Bound states of a network with twelve attractive vertices and one lead

The wires are DG, FI, IK, JL of length 1; BC, CF of length 2; AB, AH, CD, DE, EH, GK, IJ of length 3. A half-infinite lead starts at L. A continuous ψ has the energy ∫ψ′² + Σαψ(vertex)², with α = −1 at A, B, C, D, E, F, G, H, I, J, K and L. Count the levels λ = −κ² below the continuum, and bound them.

Bounds on λ and κ are rounded outwards (lower ones down, upper ones up), and for the supersolution κ coth κℓ is rounded down and κ/sinh κℓ up. Percentages and factors come from the printed bounds, and are rounded up.

For given vertex values, named after the vertices, the least energy is approached with ψ linear on the wires and nearly constant on the leads:

−A²/3 − B²/6 + C²/3 + 2D²/3 − E²/3 + F²/2 + G²/3 − H²/3 + 4I²/3 + J²/3 + K²/3 − 2AB/3 − 2AH/3 − BC − 2CD/3 − CF − 2DE/3 − 2DG − 2EH/3 − 2FI − 2GK/3 − 2IJ/3 − 2IK − 2JL
= −(1/3)(A + B + H)² + (1/6)(B − 3C + 2H)² − (1/3)(E + D + H)² + (1/2)(F − C − 2I)² + (1/3)(G − 3D − K)² − (1/3)(H − 3C − D)² + (4/3)(C + D/2 − 3I/4)² − 2(D − I/4 + K/2)² + (1/2)(K − 5I/2)² − (53/12)(I + 4J/53)² + (19/53)(J − 53L/19)² − (53/19)L².

With six negative squares, there are exactly six negative levels.

Cutting every wire at its midpoint lowers all levels, and forcing ψ = 0 at a vertex's neighbours raises the lowest. Either way, each attractive vertex is left at the centre of a star, whose κ solves one equation.

vertex | cut star | pinned star
A, E, H | κ[2 tanh(3κ/2)] = 1, κ ≤ 0.661 | κ[2 coth(3κ)] = 1, κ ≥ 0.429
B | κ[tanh(κ) + tanh(3κ/2)] = 1, κ ≤ 0.714 | κ[coth(2κ) + coth(3κ)] = 1, κ ≥ 0.323
C | κ[2 tanh(κ) + tanh(3κ/2)] = 1, κ ≤ 0.576 | unbound: Σ1/ℓ = 4/3 ≥ 1
D | κ[tanh(κ/2) + 2 tanh(3κ/2)] = 1, κ ≤ 0.589 | unbound: Σ1/ℓ = 5/3 ≥ 1
F | κ[tanh(κ/2) + tanh(κ)] = 1, κ ≤ 0.888 | unbound: Σ1/ℓ = 3/2 ≥ 1
G, J, K | κ[tanh(κ/2) + tanh(3κ/2)] = 1, κ ≤ 0.816 | unbound: Σ1/ℓ = 4/3 ≥ 1
I | κ[2 tanh(κ/2) + tanh(3κ/2)] = 1, κ ≤ 0.693 | unbound: Σ1/ℓ = 7/3 ≥ 1
L | κ[1 + tanh(κ/2)] = 1, κ ≤ 0.739 | unbound: Σ1/ℓ = 1 ≥ 1

So −0.789 ≤ λ₁ ≤ −0.184.

For given vertex values, the least energy plus κ²∫ψ² is a quadratic form. Its matrix Q has the diagonal α + κ×(leads) + Σκ coth κℓ and the off-diagonals −κ/sinh κℓ. At κ = 0.77, (κ coth κℓ, κ/sinh κℓ) is (1.190, 0.908) for ℓ = 1; (0.844, 0.347) for ℓ = 2; (0.785, 0.155) for ℓ = 3. Rounded down and applied to (2, 3, 4, 4, 2, 12, 6, 2, 12, 20, 13, 19), Q gives

A: 0.570×2 − 0.155×(3 + 2) = 0.365
B: 0.629×3 − 0.155×2 − 0.347×4 = 0.189
C: 1.473×4 − 0.347×(3 + 12) − 0.155×4 = 0.067
D: 1.760×4 − 0.155×(4 + 2) − 0.908×6 = 0.662
E: 0.570×2 − 0.155×(4 + 2) = 0.21
F: 1.034×12 − 0.347×4 − 0.908×12 = 0.124
G: 0.975×6 − 0.908×4 − 0.155×13 = 0.203
H: 0.570×2 − 0.155×(2 + 2) = 0.52
I: 2.165×12 − 0.908×(12 + 13) − 0.155×20 = 0.18
J: 0.975×20 − 0.155×12 − 0.908×19 = 0.388
K: 0.975×13 − 0.155×6 − 0.908×12 = 0.849
L: 0.960×19 − 0.908×20 = 0.08

Such a positive vector with no negative row (a supersolution) makes Q positive semidefinite, so λ₁ ≥ −0.5929. In general Q has one negative pivot for each level below −κ². Take the pivots from A to L.

At κ = 0.759 they are 0.550, 0.566, 1.23, 1.72, 0.536, 0.920, 0.464, 0.453, 1.24, 0.940, 0.214, 0.0040, and at 0.758 the negative one is L's −0.0016, so −0.5761 ≤ λ₁ ≤ −0.5745.
At κ = 0.696 they are 0.435, 0.435, 0.980, 1.56, 0.416, 0.802, 0.300, 0.265, 0.955, 0.842, −0.224, 0.0043, and at 0.695 the negative ones are K's −0.24 and L's −0.0041, so −0.4845 ≤ λ₂ ≤ −0.4830.
At κ = 0.63 they are 0.319, 0.281, 0.602, 1.38, 0.291, 0.606, 0.081, −0.330, 0.833, 0.743, −0.115, 0.062, and at 0.629 the negative ones are H's −0.37, K's −0.15 and L's −0.047, so −0.3969 ≤ λ₃ ≤ −0.3956.
At κ = 0.581 they are 0.235, 0.138, −0.146, 1.65, 0.209, 1.70, 0.032, 0.102, −0.044, 1.72, −4.41, 0.334, and at 0.58 the negative ones are C's −0.18, I's −0.81, K's −5.0 and L's −0.18, so −0.3376 ≤ λ₄ ≤ −0.3364.
At κ = 0.496 they are 0.099, −0.362, 1.36, 1.14, 0.050, 0.592, −1.00, −0.348, 0.629, 0.541, −0.200, 0.034, and at 0.495 the negative ones are B's −0.37, G's −1.0, H's −0.36, K's −0.23 and L's −0.077, so −0.24602 ≤ λ₅ ≤ −0.24502.
At κ = 0.352 they are −0.102, 0.788, 0.339, 0.710, −0.211, −0.103, 0.457, 2.44, −2.15, 0.526, 0.013, −1.55, and at 0.351 the negative ones are A's −0.10, E's −0.21, F's −0.12, I's −2.2, K's −0.0066 and L's −1.1, so −0.12391 ≤ λ₆ ≤ −0.12320.

Against those upper bounds, κ² of the deepest cut stars overstates the binding energies by at most 38%, 38%, 69%, 98%, a factor of 2.3 and a factor of 4.2, and the supersolution, with κ set just above the numerical ground state's, overstates the first by at most 3.3%.

With R the inverse of the zero-energy form's matrix, changing one α by −1/Rᵥᵥ makes that form singular, and a level passes through zero.

vertex | α | Rᵥᵥ | the count becomes
A | −1 | −12/53 | 5 for α ≥ 41/12 ≈ 3.42
B | −1 | 3/53 | 7 for α < −56/3
C | −1 | 21/53 | 7 for α < −74/21 ≈ −3.52
D | −1 | −12/53 | 5 for α ≥ 41/12 ≈ 3.42
E | −1 | 3/53 | 7 for α < −56/3
F | −1 | 19/53 | 7 for α < −72/19 ≈ −3.79
G | −1 | −56/53 | 5 for α ≥ −3/56 ≈ −0.0536
H | −1 | 108/53 | 7 for α < −161/108 ≈ −1.49
I | −1 | −12/53 | 5 for α ≥ 41/12 ≈ 3.42
J | −1 | 0 | 6 for every α
K | −1 | 31/53 | 7 for α < −84/31 ≈ −2.71
L | −1 | −19/53 | 5 for α ≥ 34/19 ≈ 1.79